Ising model on the square lattice: how to share the energy among clusters

The infinite square lattice consists of the integer points (x, y), with metric R² = x² + y². Each site has a spin σ = ±1, and H = Σ J σᵢσⱼ, counting each pair once, with couplings labelled by symmetry class.

class | R² | example | pairs per site
1 | 1 | (0,0) to (1,0) | 2
2 | 2 | (0,0) to (1,1) | 2
3 | 4 | (0,0) to (2,0) | 2
4 | 5 | (0,0) to (2,1) | 4

Bound the ground-state energy per site, E₀, for (J₁, J₂, J₃, J₄) = (4, 3, 1, −1), (10, 7, 6, 1) and (8, 8, 1, 8).

With spatial averages C = ⟨σᵢσⱼ⟩, the energy per site is E = 2J₁C₁ + 2J₂C₂ + 2J₃C₃ + 4J₄C₄. If a cluster's energy ε averages to E over its symmetry images, then E₀ ≥ min ε. Equal shares divide each coefficient by the number of such terms in the cluster. Optimized shares, from a linear program, move weight between terms that are congruent under the lattice's symmetries. Consistent marginals also allow differences of congruent products that are not in H, which average to zero too. Every bound is checked exactly on all states. The clusters need not be nested, and a site's letter also stands for its value.

sites | cluster | terms in C₁, C₂, C₃, C₄ | states up to symmetry
6 | a (0,0), b (1,0), c (2,0), d (0,1), e (1,1), f (2,1) | 7, 4, 2, 2 | 24
9 | a (0,0), b (1,0), c (2,0), d (0,1), e (1,1), f (2,1), g (0,2), k (1,2), l (2,2) | 12, 8, 6, 8 | 102
10 | a (0,−1), b (2,−1), c (0,0), d (1,0), e (2,0), f (0,1), g (1,1), k (2,1), l (0,2), m (2,2) | 11, 8, 8, 10 | 288
12 | a (0,−1), b (1,−1), c (−1,0), d (0,0), e (1,0), f (2,0), g (−1,1), k (0,1), l (1,1), m (2,1), o (0,2), p (1,2) | 16, 14, 8, 16 | 570

The 6-site cluster can be checked by hand. The table below lists its states up to symmetry and a flip of all spins, with their sums of the terms in C₁, C₂, C₃, C₄, and their energies.
For (4, 3, 1, −1), equal shares for (C₁, C₂, C₃, C₄) are (8/7, 3/2, 1, −2), which gives ε₁ ≥ −66/7. Adding (1/42)(ab + bc + de + ef) − (1/21)(ad + cf), which averages to 0, gives ε₁′ ≥ −28/3.
For (10, 7, 6, 1), equal shares are (20/7, 7/2, 6, 2), which gives ε₂ ≥ −116/7. Adding (59/70)(ab + bc + de + ef) − (6/7)(ad + cf) − (58/35)be, which averages to 0, gives ε₂′ ≥ −66/5.
For (8, 8, 1, 8), equal shares are (16/7, 4, 1, 16), which gives ε₃ ≥ −306/7. Adding (29/21)(ab + bc + de + ef) − (34/21)(ad + cf) − (16/7)be, which averages to 0, gives ε₃′ ≥ −98/3.

abcdef | sums of its terms | 14ε₁ | 21ε₁′ | 14ε₂ | 5ε₂′ | 7ε₃ | 3ε₃′
++++++ | 7, 4, 2, 2 | 168 | 252 | 700 | 250 | 462 | 198
+++++− | 3, 2, 0, 0 | 90 | 136 | 218 | 78 | 104 | 46
++++−+ | 1, 0, 2, 2 | −12 | −20 | 264 | 94 | 254 | 106
++++−− | 1, −2, 0, 0 | −26 | −38 | −58 | −4 | −40 | −2
+++−+− | −1, 0, 2, −2 | 68 | 104 | 72 | 26 | −226 | −94
+++−−− | 1, −4, 2, −2 | 16 | 28 | −44 | 18 | −306 | −98
++−++− | 3, 0, −2, −2 | 76 | 112 | −104 | −54 | −190 | −98
++−+−+ | −3, 2, 0, 0 | −6 | −10 | −22 | −8 | 8 | 2
++−+−− | 1, 0, −2, −2 | 44 | 64 | −184 | −66 | −222 | −98
++−−++ | −1, 0, −2, 2 | −100 | −148 | −152 | −54 | 194 | 86
++−−+− | −1, −2, 0, 0 | −58 | −88 | −138 | −66 | −72 | −46
++−−−+ | −3, 0, −2, 2 | −132 | −196 | −232 | −66 | 162 | 86
+−++−+ | −1, −4, 2, 2 | −128 | −196 | −12 | −38 | 110 | 14
+−+−+− | −7, 4, 2, −2 | 56 | 84 | 28 | 10 | −210 | −90

For (4, 3, 1, −1), take σ = −1 only where 2x + y ≡ 0, 1 mod 4 (4-site cell). Its moments (C₁, C₂, C₃, C₄) are (−1/2, 0, 0, 1/2), so E₀ ≤ −6. The table gives a lowest state of each cluster under equal shares, and its lower bounds. Gaps, in brackets, are relative to the ordering energy (a uniformly random configuration’s energy minus this one’s), 6. Consistent marginals gain nothing over optimized shares on these clusters.

sites | lowest state | equal | optimized
6 | ++−−−+ | −66/7 (57%) | −28/3 (56%)
9 | ++−−−++−+ | −41/6 (14%) | −6
10 | +++−−−++−− | −417/55 (26%) | −6
12 | +−−+−++−+−−+ | −48/7 (14%) | −6

So E₀ = −6. On 6 sites equal shares pick ++−−−+, which, averaged over the cluster's symmetries, gives ⟨ad⟩ = −1 but ⟨ab⟩ = 0, although these are congruent.

For (10, 7, 6, 1), take σ = −1 only where x − y ≡ 0, 1 mod 4 (4-site cell). Its moments are (0, 0, −1, 0), so E₀ ≤ −12. Gaps, in brackets, are relative to the ordering energy, 12. Consistent marginals gain nothing over optimized shares on these clusters.

sites | lowest state | equal | optimized
6 | ++−−−+ | −116/7 (38%) | −66/5 (10%)
9 | ++−−−++−+ | −73/6 (1.4%) | −12
10 | +−−++−−++− | −916/55 (39%) | −66/5 (10%)
12 | +++−−++−−+++ | −14 (17%) | −12

So E₀ = −12.

For (8, 8, 1, 8), take σ = −1 only where x + y ≡ 0 mod 2 (2-site √2×√2 cell). Its moments are (−1, 1, 1, −1), so E₀ ≤ −30. Gaps, in brackets, are relative to the ordering energy, 30. Consistent marginals gain nothing over optimized shares on these clusters. An entry “same” repeats the bound to its left.

sites | lowest state | equal | optimized
6 | +++−−− | −306/7 (46%) | −98/3 (8.9%)
9 | +−+−−−+−+ | −106/3 (18%) | −30
10 | ++−+−+−+−− | −30 | same
12 | +−+−+−−+−+−+ | −30 | same

So E₀ = −30.

The linear programs for the two largest clusters took 0.1 s on 10 sites and 0.2 s on 12 sites.